Gap of a frustration-free condensate with 6 modes

N bosons with annihilators a, b, c, d, e, f have the Hamiltonian H/N, where H = B₁†B₁ + B₂†B₂ + B₃†B₃ and
B₁ = 2ae − bd
B₂ = 4af − cd
B₃ = 2bf − ce
Bound the least nonzero level Δ as N → ∞.

All bounds are rounded outwards (lower ones down, upper ones up). The percentage width comes from the printed bounds.

H is a sum of positive terms hᵢⱼ, one for each pair of particles. On monomials in the creation operators it acts by differentiation, and is an integer matrix. It conserves n(b) + n(c) − n(d), n(b) + n(e) and n(c) + n(f). Two particles: H = [[4,−2], [−2,1]] on ae,bd; H = [[16,−4], [−4,1]] on af,cd; H = [[4,−2], [−2,1]] on bf,ce; and H = 0 on any other pair. So a pair term has norm 17.

Upper bounds. A condensate φ on which every B vanishes has zero energy. Move one boson to an eigenvector of the weighted sum of ∇B∇Bᵀ/|φ|². That state is an eigenstate of H/N up to an error of order 1/√N, so each nonzero eigenvalue x is at least Δ. A search for condensates with low x gave these examples. By amplitudes a:b:c:d:e:f,
0:1:0:0:0:0 has [[0,0,0,0,0,0], [0,0,0,0,0,0], [0,0,0,0,0,0], [0,0,0,1,0,0], [0,0,0,0,0,0], [0,0,0,0,0,4]], x⁴(x − 1)(x − 4) = 0, so Δ ≤ 1.
0:0:1:0:0:0 has [[0,0,0,0,0,0], [0,0,0,0,0,0], [0,0,0,0,0,0], [0,0,0,1,0,0], [0,0,0,0,1,0], [0,0,0,0,0,0]], x⁴(x − 1)² = 0, so Δ ≤ 1.
0:0:0:1:0:0 has [[0,0,0,0,0,0], [0,1,0,0,0,0], [0,0,1,0,0,0], [0,0,0,0,0,0], [0,0,0,0,0,0], [0,0,0,0,0,0]], x⁴(x − 1)² = 0, so Δ ≤ 1.
0:0:0:0:1:0 has [[4,0,0,0,0,0], [0,0,0,0,0,0], [0,0,1,0,0,0], [0,0,0,0,0,0], [0,0,0,0,0,0], [0,0,0,0,0,0]], x⁴(x − 1)(x − 4) = 0, so Δ ≤ 1.
0:1:1:0:0:0 has [[0,0,0,0,0,0], [0,0,0,0,0,0], [0,0,0,0,0,0], [0,0,0,2,0,0], [0,0,0,0,1,−2], [0,0,0,0,−2,4]]/2, x⁴(x − 1)(2x − 5) = 0, so Δ ≤ 1.
0:0:0:1:1:0 has [[4,−2,0,0,0,0], [−2,1,0,0,0,0], [0,0,2,0,0,0], [0,0,0,0,0,0], [0,0,0,0,0,0], [0,0,0,0,0,0]]/2, x⁴(x − 1)(2x − 5) = 0, so Δ ≤ 1.

Lower bounds. H² sums products of pair terms that coincide (≥ 0), share one particle (T) or are disjoint (R ≥ 0). If T + tR ≥ κH for n particles and some fixed t, averaging over the n-subsets of N particles gives T + tR(n − 3)/(N − 3) ≥ κH(N − 2)/(n − 2). For large N the left side is at most H², so Δ ≥ κ/(n − 2). For n = 3, κ is the least generalized eigenvalue away from the zero mode. On the classes of connected states on which H acts, leaving out repeated spectra:
a²e,abd: H = [[8,−2], [−4,1]], T = [[32,−8], [−16,4]], κ = 4
a²f,acd: H = [[32,−4], [−8,1]], T = [[512,−64], [−128,16]], κ = 16
abe,b²d: H = [[4,−4], [−2,2]], T = [[4,−4], [−2,2]], κ = 1
abf,ace,bcd: H = [[20,−2,−4], [−2,5,−2], [−4,−2,2]], T = [[128,−32,−16], [−32,8,4], [−16,4,2]], κ(κ − 7) = 0, κ = 0
That proves nothing.
For n = 4, t = 1, κ is the least generalized eigenvalue away from the zero mode. On the classes of connected states on which H acts, leaving out repeated spectra:
a³e,a²bd: H = [[12,−2], [−6,1]], T + R = [[96,−16], [−48,8]], κ = 8
a³f,a²cd: H = [[48,−4], [−12,1]], T + R = [[1536,−128], [−384,32]], κ = 32
a²be,ab²d: H = [[8,−4], [−4,2]], T + R = [[40,−20], [−20,10]], κ = 5
a²bf,a²ce,abcd: H = [[36,−2,−4], [−2,9,−2], [−8,−4,2]], T + R = [[768,−64,−80], [−64,48,−4], [−160,−8,22]], 5κ² − 131κ + 512 = 0, κ = 4.781
a²cf,ac²d: H = [[32,−8], [−8,2]], T + R = [[544,−136], [−136,34]], κ = 17
a²e²,abde,b²d²: H = [[16,−2,0], [−8,5,−8], [0,−2,4]], T + R = [[192,−32,16], [−128,32,−32], [16,−8,12]], κ² − 15κ + 32 = 0, κ = (15 − √97)/2
a²ef,abdf,acde,bcd²: H = [[40,−2,−4,0], [−4,21,−2,−8], [−8,−2,6,−4], [0,−4,−2,4]], T + R = [[1056,−104,−112,32], [−208,188,−12,−56], [−224,−12,38,−4], [32,−28,−2,12]], 2κ³ − 73κ² + 544κ − 632 = 0, κ = 1.423
a²f²,acdf,c²d²: H = [[64,−4,0], [−16,17,−16], [0,−4,4]], T + R = [[3072,−256,64], [−1024,128,−64], [64,−16,12]], κ² − 51κ + 128 = 0, κ = (51 − √2089)/2
ab²e,b³d: H = [[4,−6], [−2,3]], T + R = [[8,−12], [−4,6]], κ = 2
ab²f,abce,b²cd: H = [[24,−2,−4], [−4,5,−4], [−4,−2,3]], T + R = [[288,−40,−32], [−80,16,4], [−32,2,6]], 7κ² − 94κ + 88 = 0, κ = (47 − 3√177)/7
abcf,ac²e,bc²d: H = [[20,−4,−8], [−2,6,−2], [−4,−2,3]], T + R = [[148,−68,−40], [−34,18,8], [−20,8,6]], 7κ² − 61κ + 22 = 0, κ = (61 − 3√345)/14
abef,ace²,b²df,bcde: H = [[24,−4,−4,−4], [−2,10,0,−2], [−2,0,10,−2], [−4,−4,−4,3]], T + R = [[296,−100,−100,−24], [−50,66,16,−8], [−50,16,66,−8], [−24,−16,−16,14]], (κ − 5)(7κ² − 129κ + 446) = 0, κ = 4.611
So Δ ≥ 0.188.

Lower bounds on Δ as n grows. Knabe's version uses only the n-particle gap ε and the pair term's norm, and the other columns are κ/(n − 2):
n | largest matrix | gap ε of H ≥ | Knabe (ε − 17)/(n − 2) | t = 0 | t = 1 | t = 100 | seconds
3 | 3 | 6 | none | none | none | none | 0.03
4 | 4 | 7 | none | 0.188 | 0.188 | 0.188 | 0.2
5 | 5 | 8 | none | 0.313 | 0.313 | 0.313 | 0.5
7 | 8 | 10 | none | 0.473 | 0.473 | 0.473 | 1
10 | 14 | 13 | none | 0.570 | 0.570 | 0.570 | 4

So 0.570 ≤ Δ ≤ 1, a width of 43% of the upper bound. A worst state (uncertified) at n = 10, t = 100 has mean composition 6:14:70:4:6:<1%, against 0:0:100:0:0:0% for the nearest tied best condensate above.